Boundary terms in a cluster bound for the pair-hopping model on a two-dimensional net with four-rings, 8-rings and three sites per cell at n = 1

Spin-½ electrons move on an infinite two-dimensional lattice with sites A, B and C in each cell. Each cell's bonds, with the far end's cell offset in brackets, are of three types:
  α: A–B
  β: B–C, B–C(1,1)
  γ: A–B(0,1), B–A(0,1)
Coordination numbers are 3 for A, 5 for B, and 2 for C.

  H = Σ_bonds [−t T_ij − W P_ij],

with T_ij = Σ_σ (c†_iσ c_jσ + h.c.) and P_ij = c†_i↑ c†_i↓ c_j↓ c_j↑ + h.c. Here t = 1 and W = 0.5. There is n = 1 electron per site, and e is the ground-state energy per site.

Take the cluster B00 C00 A01 B01 B02, with sites numbered 1 to 5 in that order. Sites are named by position, so B10 is site B of cell (1,0). Which equalities between the means of equivalent operators raise its lower bound on e most, starting from equal weights?

Bounds are rounded outwards (lower ones down, upper ones up). Gaps and percentages come from the printed numbers.

Averaging a ground state over the lattice's symmetries keeps its energy and gives equivalent terms equal means. So if a cluster operator h has the same total coefficient, for each type of term, as one cell of H, then 3e = ⟨h⟩, which is at least the lowest level λ of h over all sectors of particle number and Sᶻ. Particle–hole symmetry makes a chemical potential unnecessary. A cluster's means refer to the lowest state of h, or to a mixture if there are several. The cluster has the bonds α 34, β 12, γ 13 35. Equal weights give
  h = −(T_13 + T_34 + T_35) − 2 T_12 − 0.5(P_13 + P_34 + P_35) − P_12,
and e ≥ −2.6321. The largest sector has 100 states. Some of the means that should agree are (uncertified)
  T_13 0.490, T_35 1.354;
  P_13 0.051, P_35 0.298.

Upper bounds come from trial states. Uncorrelated sites, filled at random, have energy 0. A BCS state (on-site pair amplitudes up to 0.31) gives e ≤ −1.4849. Separate strips holding 9/10 of the bonds, in matrix-product states of bond dimension 50, give e ≤ −1.2950. A gap is the distance from a lower bound to −1.4849, relative to the energy 1.4849 gained over the uncorrelated sites.

If operators F and G are equivalent in the lattice, a multiple of F − G may be added to h, and the best one forces ⟨F⟩ = ⟨G⟩. We write q_i = n_i − 1, X_ij = Σ_σ (c†_iσ c_jσ + h.c.)(n_i,−σ − ½), Y_ij = Σ_σ (c†_iσ c_jσ + h.c.)(n_i,−σ − n_j,−σ)² and R_kij = c†_k↑ c†_k↓ (c_i↓ c_j↑ + c_j↓ c_i↑) + h.c. For the five types of operator whose means disagree most, among simple ones on up to three orbitals, imposing just the most violated relation gives
  T_35 − T_13, with mean 0.864: e ≥ −2.5515;
  Y_35 − Y_13, with mean 0.780: e ≥ −2.5636;
  q_4² T_35 − q_4² T_13, with mean 0.742: e ≥ −2.6099;
  q_1² T_35 − q_5² T_13, with mean 0.428: e ≥ −2.6021;
  q_5² T_34 − q_1² T_34, with mean 0.314: e ≥ −2.6292.
Each step below makes such trials and keeps the best, reoptimizing all coefficients. An arrow is a translation, and ~ another symmetry.
step | F | G | their sites | ⟨F⟩, ⟨G⟩ before | both after | lower bound | its rise as a share of the starting gap
1 | T_35 | T_13 | A01 B02 ~ B00 A01 | 1.354, 0.490 | 0.775 | −2.5515 | 7.0%
2 | q_4² q_5² | q_1² q_4² | B01 B02 → B00 B01 | 0.509, 0.326 | 0.310 | −2.5479 | 0.3%
3 | P_35 | P_13 | A01 B02 ~ B00 A01 | 0.129, 0.100 | 0.108 | −2.5469 | 0.1%
4 | R_145 | R_514 | B00 B01 B02 ~ B02 B00 B01 | 0.022, 0.003 | 0.015 | −2.5466 | 0.03%
5 | X_41 | X_54 | B01 B00 → B02 B01 | 0.002, −0.029 | −0.003 | −2.5464 | 0.02%

Steps 2, 4 and 5 bring in operators that h did not contain. Rounded to three decimals, the final certificate adds to h
  0.467(T_35 − T_13) − 0.053(q_4² q_5² − q_1² q_4²) + 0.286(P_35 − P_13) + 0.098(R_145 − R_514) + 0.048(X_41 − X_54).
With 0, 1, 2, … electrons the lowest levels are about 0.00, −2.61, −5.68, −6.56, −7.639, −7.639, −7.639, −6.56, −5.68, −2.61, 0.00. The proved minimum gives e ≥ −7.6391/3 ≥ −2.5464.

Optimizing the weights of H's terms imposes 2 relations and gives −2.5478. Whole families, with S_i the spin at i and S_ij = ½ c†_i σ c_j + h.c. (σ being the Pauli matrices), add to that:
family | more relations | lower bound | share of that gap closed
+ X_ij | 4 | −2.5463 | 0.1%
+ P_ij | 1 | −2.5467 | 0.1%
+ q_k² S_i·S_j | 5 | −2.5468 | 0.1%
+ S_i·S_j | 2 | −2.5468 | 0.1%
+ q_k² T_ij | 3 | −2.5469 | 0.1%
+ q_i² | 2 | −2.5469 | 0.1%
+ q_i q_j | 2 | −2.5469 | 0.1%
+ q_i² q_j² | 2 | −2.5469 | 0.1%
+ the families on up to two orbitals together | 14 | −2.5459 | 0.2%
+ the families on up to three orbitals together | 28 | −2.5459 | 0.2%
The single families' largest mismatches at the optimized weights are X_41 0.002 against X_54 −0.293; P_45 0.109 against P_14 0.034; q_1² S_3·S_4 −0.128 against q_5² S_3·S_4 −0.229; S_1·S_4 −0.001 against S_4·S_5 −0.048; q_5² T_34 1.509 against q_1² T_34 0.917; q_5² 0.848 against q_1² 0.555; q_4 q_5 0.067 against q_1 q_4 0.002; q_4² q_5² 0.488 against q_1² q_4² 0.320.
The families R_kij, Y_ij, S_k·S_ij and q_k T_ij, with seven relations in all, gain next to nothing alone and have no row. The last row took 0.1 s from a warm start, and the five chosen relations reach 99.4% of its gain over their starting point.

The gap 1.0610 of the best bound splits among the terms of H by the difference of their uncertified means:
term | coefficient per site | mean in the bound | in the best trial state | part of the gap
T_ij on α bonds | −1/3 | 1.65165 | 0.63621 | 0.338
P_ij on α bonds | −1/6 | 0.38769 | 0.12386 | 0.044
T_ij on β bonds | −2/3 | 1.82537 | 0.92131 | 0.603
P_ij on β bonds | −1/3 | 0.47561 | 0.17925 | 0.099
T_ij on γ bonds | −2/3 | 0.77804 | 0.79163 | −0.009
P_ij on γ bonds | −1/3 | 0.10962 | 0.15160 | −0.014

Result: −2.5459 ≤ e ≤ −1.4849, a gap of 71%. The lower bound comes from adding the families on up to two orbitals together, by a separate certificate that is not shown.